Ten spin-polarized electrons on Haldane's sphere at 2l = 18 with Coulomb repulsion in the n = 2 level

N = 10 spin-polarized electrons share the 19 orbitals of one Landau level on a sphere, a finite shell with l = 9. That is the value 2l = 2 N − 2 of the composite-fermion liquid ν = 1/2 state. With n_m the number of pairs of angular momentum 2l − m (m odd), and Haldane's pseudopotentials V_m as coefficients,
H = 0.4561 n₁ + 0.421 n₃ + 0.3622 n₅ + 0.294 n₇ + 0.2617 n₉ + 0.2426 n₁₁ + 0.2306 n₁₃ + 0.2233 n₁₅ + 0.2196 n₁₇.
These are the rounded values for 1/r (in units of e²/εℓ) in the n = 2 Landau level, with r the chord in magnetic lengths ℓ and radius √7. There is no neutralizing background. Bound the ground-state energy E.

Bounds are rounded outwards (lower ones down, upper ones up), and the certificate's constant down. Gaps come from the printed numbers.

The 9 numbers n_m ≥ 0 sum to 45. Spread evenly over the pair states they give 15.507, the mean energy of all 92,378 states. The occupations 1110000000111111100 of the L_z orbitals give E ≤ 15.108. An unrestricted determinant (0.1 s) gives E ≤ 15.095. The best vector in 2,934 occupation states (0.3 s) gives E ≤ 15.011. Gaps to the best upper bound are given as shares of the 0.496 gained below that mean.

Minimizing ⟨H⟩ over mean n_m, under conditions that every state obeys, bounds E from below. The rank-k density multipole has the square G_k = 10 + 2 Σ R_k(m) n_m ≥ 0, where the 6j symbol in R_k(m) = 19(−1)^m{9 9 18−m; 9 9 k} makes it a polynomial in x = (18 − m)(19 − m)/180 − 1: R₁ = x, R₂ = (180 x² + x − 60)/119. The nine holes form h_m = n_m − (1/19) w_m ≥ 0 pairs in a channel of w_m states, so n₁ ≥ 35/19, n₃ ≥ 31/19, n₅ ≥ 27/19 and so on.
With G₁ alone, the minimum 14.403 has n₁ = 210/29 and n₇ ≈ 37.76, where R₁ ≈ 0.700, −0.267 and G₁ = 0. Dually, with rounded multipliers, every V_m ≥ 0.3387 + 0.1677 R₁, and Σ R_k n_m ≥ −5, so E ≥ 45·0.3387 − 5·0.1677 ≥ 14.403.
With G₁ and G₂ alone, the minimum 14.537 has n₁ ≈ 11.97, n₇ ≈ 13.42 and n₉ ≈ 19.60, where R₂ ≈ 0.243, −0.399, −0.130 and G₁ = G₂ = 0. Dually, again with rounded multipliers, every V_m ≥ 0.3422 + 0.1570 R₁ + 0.0161 R₂, so E ≥ 45·0.3422 − 5·0.1731 ≥ 14.533.
With G₁, …, G₄ alone, the minimum 14.558 has n₁ ≈ 11.60, n₇ ≈ 17.92, n₉ ≈ 14.25 and n₁₇ ≈ 1.23, where R₄ ≈ −0.422, 0.156, −0.280, 0.889 and G₁ = G₂ = G₄ = 0.
With G₁, …, G₅ alone, the minimum 14.797 has n₁ ≈ 8.41, n₃ ≈ 6.19, n₇ ≈ 19.44, n₁₁ ≈ 9.48 and n₁₃ ≈ 1.48, where R₅ ≈ −0.470, 0.327, −0.351, 0.340, 0.363 and G₁ = G₂ = G₄ = G₅ = 0.
Each row gives the bound, and the multipole that its minimum violates most, both from unrounded n_m.
conditions | E ≥ | gap | worst multipole | time
G_k, k ≤ 1 | 14.403 | 123% | G₅ = −23 | <1 ms
G_k, k ≤ 2 | 14.537 | 96% | G₅ = −16 | <1 ms
G_k, k ≤ 3 | 14.537 | 96% | G₅ = −16 | <1 ms
G_k, k ≤ 4 | 14.558 | 91% | G₅ = −19 | <1 ms
G_k, k ≤ 5 | 14.797 | 43% | G₉ = −10 | 1 ms
G_k, k ≤ 6 | 14.797 | 43% | G₉ = −10 | 1 ms
G_k, k ≤ 8 | 14.797 | 43% | G₉ = −10 | 2 ms
G_k, k ≤ 10 | 14.812 | 40% | G₁₃ = −3.1 | 3 ms
G_k, k ≤ 12 | 14.812 | 40% | G₁₃ = −3.1 | 3 ms
G_k, k ≤ 16 | 14.825 | 38% | all ≥ 0 | 4 ms
all G_k, holes | 14.838 | 35% | all ≥ 0 | 5 ms
Onsager's choice, subtracting the potential's own multipole expansion, gives 14.004 (gap 203%).

A rounded certificate for the full linear program subtracts
0.087 G₁ + 0.0013 G₂ + 0.0041 G₄ + 0.0179 G₅ + 0.0027 G₉ + 0.0088 h₁₃ + 0.0303 h₁₅ + 0.0602 h₁₇
from H, leaving the constant −1.10424 and pair energies ≥ 0.35419. So E ≥ 45·0.35419 − 1.10424 ≥ 14.834. The best trial state's excess of 0.177 over that sits, by unrounded values, in G₅ (37%), h₁₅ (17%), h₁₇ (11%), h₁₃ (11%), G₄ (10%) and G₉ (9%), with the other 5% in smaller terms. The unrounded certificate, which isn't printed, proves the stronger 14.838.

For cubic O, O†O + OO† has no three-body part, so it constrains the n_m too. Its positivity for O = a†a†a† (T1: 23 blocks up to 3×3, 40 ms) gives 14.917 (gap 19%). Adding O = a†a†a (T2: 27 blocks up to 9×9, 0.1 s) gives 14.947 (gap 13%). In all, 14.947 ≤ E ≤ 15.011, with the lower bound from the run with T2, whose own certificate isn't printed.

The mean n_m at each optimum, and the structure factor from all the unrounded n_m (uncertified):
m | x | spread evenly | linear program | + T1, T2 | best trial
1 | 0.70 | 9.21 | 8.69 | 8.35 | 8.11
3 | 0.33 | 8.16 | 4.78 | 5.47 | 5.94
5 | 0.01 | 7.11 | 3.58 | 5.68 | 6.83
7 | −0.27 | 6.05 | 13.63 | 10.38 | 8.49
9 | −0.50 | 5.00 | 5.27 | 6.03 | 6.23
11 | −0.69 | 3.95 | 7.94 | 5.34 | 4.87
13 | −0.83 | 2.89 | 0.58 | 2.44 | 2.68
15 | −0.93 | 1.84 | 0.37 | 1.11 | 1.37
17 | −0.99 | 0.79 | 0.16 | 0.21 | 0.48
G_k/10 for k = 1, …, 12, linear program: 0, 0, 1.95, 0, 0, 0.65, 0.77, 0.78, 0, 0.68, 1.59, 0.58.
+ T1, T2: 0.00, 0.19, 1.44, 0.28, 0.24, 0.50, 0.77, 0.59, 0.40, 0.69, 0.96, 0.60.
Best trial: 0.002, 0.28, 1.18, 0.42, 0.37, 0.52, 0.64, 0.63, 0.56, 0.65, 0.72, 0.55.

Adding ⟨H⟩ ≤ 15.011 and extremizing each quantity proves that every ground state has 6.96 ≤ ⟨n₁⟩ ≤ 9.91, 4.10 ≤ ⟨n₃⟩ ≤ 8.25, 8.77 ≤ ⟨G₃⟩ ≤ 14.67 and G₁ ≤ 0.790. As L(L + 1) = 90 G₁, its angular momentum is L ≤ 7, out of a possible 45.